How a Zeeman field on F1 polarizes the rest of 1,4-difluorobenzene

1,4-Difluorobenzene, C₆H₄F₂, has the SMILES Fc1ccc(F)cc1, whose order numbers its heavy atoms. It is held planar, with these (y, z) in Å and their images under y → −y and z → −z: F1 (0, −2.72), C2 (0, −1.37), C3 (1.22, −0.70). Hydrogens lie on the outer bisectors, with C–H = 1.09 Å. Ĥ is the Coulomb Hamiltonian of 10 π electrons (48 more are frozen) in 8 orbitals: π₁² π₂² π₃² π₄² π₅² of Hartree–Fock (RHF) in cc-pVDZ, and the 3 virtual π combinations closest to the STO-3G space. Its rounded integrals define a finite-basis problem, not the continuum one. Energies are in Eh, with totals counted from E(RHF) = −428.431 Eh. The Fock levels are π₁ −0.696 (41% each on F1 and F6), π₂ −0.691 (44% each on F1 and F6), π₃ −0.514, π₄ −0.366, π₅ −0.342 (27% each on C2 and C5), π₆ 0.206, π₇ 0.218 (32% each on C2 and C5) and π₈ 0.438 (17% each on C2 and C5). Percentages are uncertified weights of orbitals on atoms and, below, of vectors in excitations i → a of the RHF determinant (only the largest are listed).

ψ is the lowest of 320 ¹Ag states (in D₂h), with energy E₀. Let O_b be the π spin S_z on atom b, in Löwdin-orthogonalized projections of the valence STO-3G functions. Adding −εO_a to Ĥ, where a is F1, changes ⟨O_b⟩ by εR_b to first order. Bound R_b, first when b is C3. Bounds are rounded outwards. Widths are taken from the printed bounds; other table entries, intermediate steps and diagnostics use unrounded values.

As an exception, the self-response's ratio to the uncoupled one comes from the printed numbers. Its range is rounded outwards.

R_b = 2⟨f|K⁻¹|g⟩, where K = Ĥ − E₀, and f and g are O_aψ and O_bψ, both triplets. An untimed diagonalization, then verified, supplies ψ and the gap in K ⪰ Δ for each symmetry in which f has a part:
symmetry | states | lowest state | Δ | f consists of | ‖f‖ | ‖g‖ | ⟨f, g⟩
³Ag | 360 | 42% π₃ → π₇ | 0.322 | 56% π₁ → π₇ and 23% π₂ → π₈ | 0.0826 | 0.1273 | −0.0015
³B₁u | 384 | 47% π₅ → π₇ | 0.186 | 59% π₂ → π₇ and 21% π₁ → π₈ | 0.0833 | 0.2676 | −0.0025

For any x and y, with residuals r = f − Kx and s = g − Ky, J = ⟨f, y⟩ + ⟨x, s⟩ is off by ⟨r|K⁻¹|s⟩. As ‖2K⁻¹ − 1/Δ‖ ≤ 1/Δ, R_b lies in 2J + (⟨r, s⟩ ± ‖r‖‖s‖)/Δ, summed over symmetries (Barnsley–Robinson). With x = y = 0 this is (−0.001528 ± 0.08258×0.1273)/0.322 + (−0.002500 ± 0.08331×0.2676)/0.186 ≈ [−0.18, 0.14]. Taking x = f/ω, with f's mean excitation energy ω = 0.648 and 0.637, and y likewise, gives −0.0369 + (9.971×10⁻⁶ ± 0.01420×0.03386)/0.322 + (−0.0003344 ± 0.01792×0.1498)/0.186 ≈ [−0.055, −0.022]. Later rows make J stationary in larger spaces: the span of O_cψ over all atoms c, or excitations of the determinant. Widths are relative to the uncertified R_b = −0.0429.
x and y | dimension | ms | 2J | centre shift | ± | R_b | relative width | R_a
x = y = 0 | 0 | 2 | 0 | −0.018 | 0.152 | [−0.18, 0.14] | 746% | [0.00, 0.12]
x ∝ f, y ∝ g | 2 | 3 | −0.0369 | −0.0018 | 0.0159 | [−0.055, −0.022] | 77% | [0.0428, 0.0476]
span of all O_cψ | 5 | 3 | −0.0374 | −0.0073 | 0.0125 | [−0.058, −0.032] | 61% | [0.0448, 0.0478]
singles | 9 | 6 | −0.031 | −0.022 | 0.087 | [−0.15, 0.04] | 443% | [0.037, 0.078]
up to doubles | 74 | 4 | −0.031 | −0.023 | 0.077 | [−0.14, 0.03] | 396% | [0.039, 0.073]
up to triples | 296 | 5 | −0.0426 | −0.0014 | 0.0061 | [−0.051, −0.037] | 33% | [0.0454, 0.0480]
up to quadruples | 576 | 8 | −0.04264 | −0.00144 | 0.00322 | [−0.0474, −0.0408] | 15% | [0.0456, 0.0467]
up to quintuples | 723 | 12 | −0.0429487 | 0.0000049 | 0.000006 | [−0.042950, −0.042937] | 0.030% | [0.045751, 0.045766]

Pooling the symmetries, with one gap and total norms, would make the doubles' interval 1.2 times as wide. The 5 vectors made from the correlated ψ give an interval 6.5 times narrower than the 74 excitations of the determinant.

For all atoms, beside the uncertified sum over uncoupled RHF orbitals:
b | bonds from F1 | ⟨f, g⟩ | uncoupled | x ∝ f, y ∝ g | span of all O_cψ | up to quintuples | first of all the trial spaces to fix the sign
F1 | 0 | 0.0138 | 0.030 | [0.0428, 0.0476] | [0.0448, 0.0478] | [0.045751, 0.045766] | x ∝ f, y ∝ g
C2 | 1 | −0.0057 | −0.003 | [0.000, 0.047] | [0.021, 0.049] | [0.033668, 0.033698] | span of all O_cψ
C3, C8 | 2 | −0.0040 | −0.010 | [−0.055, −0.022] | [−0.058, −0.032] | [−0.042950, −0.042937] | x ∝ f, y ∝ g
C4, C7 | 3 | 0.0010 | 0.0003 | [0.000, 0.033] | [0.009, 0.035] | [0.019899, 0.019912] | span of all O_cψ
C5 | 4 | −0.0018 | −0.006 | [−0.048, −0.001] | [−0.047, −0.019] | [−0.031207, −0.031177] | x ∝ f, y ∝ g
F6 | 5 | −0.0001 | −0.001 | [−0.0043, 0.0006] | [−0.0041, −0.0010] | [−0.002181, −0.002166] | span of all O_cψ

Alternation of the sign with the number of bonds provably fails at C2, C3, C4 and C5. The uncoupled estimate has the wrong sign at C2. By the best bounds on R_a, the self-response is 1.52 to 1.53 times the uncoupled one.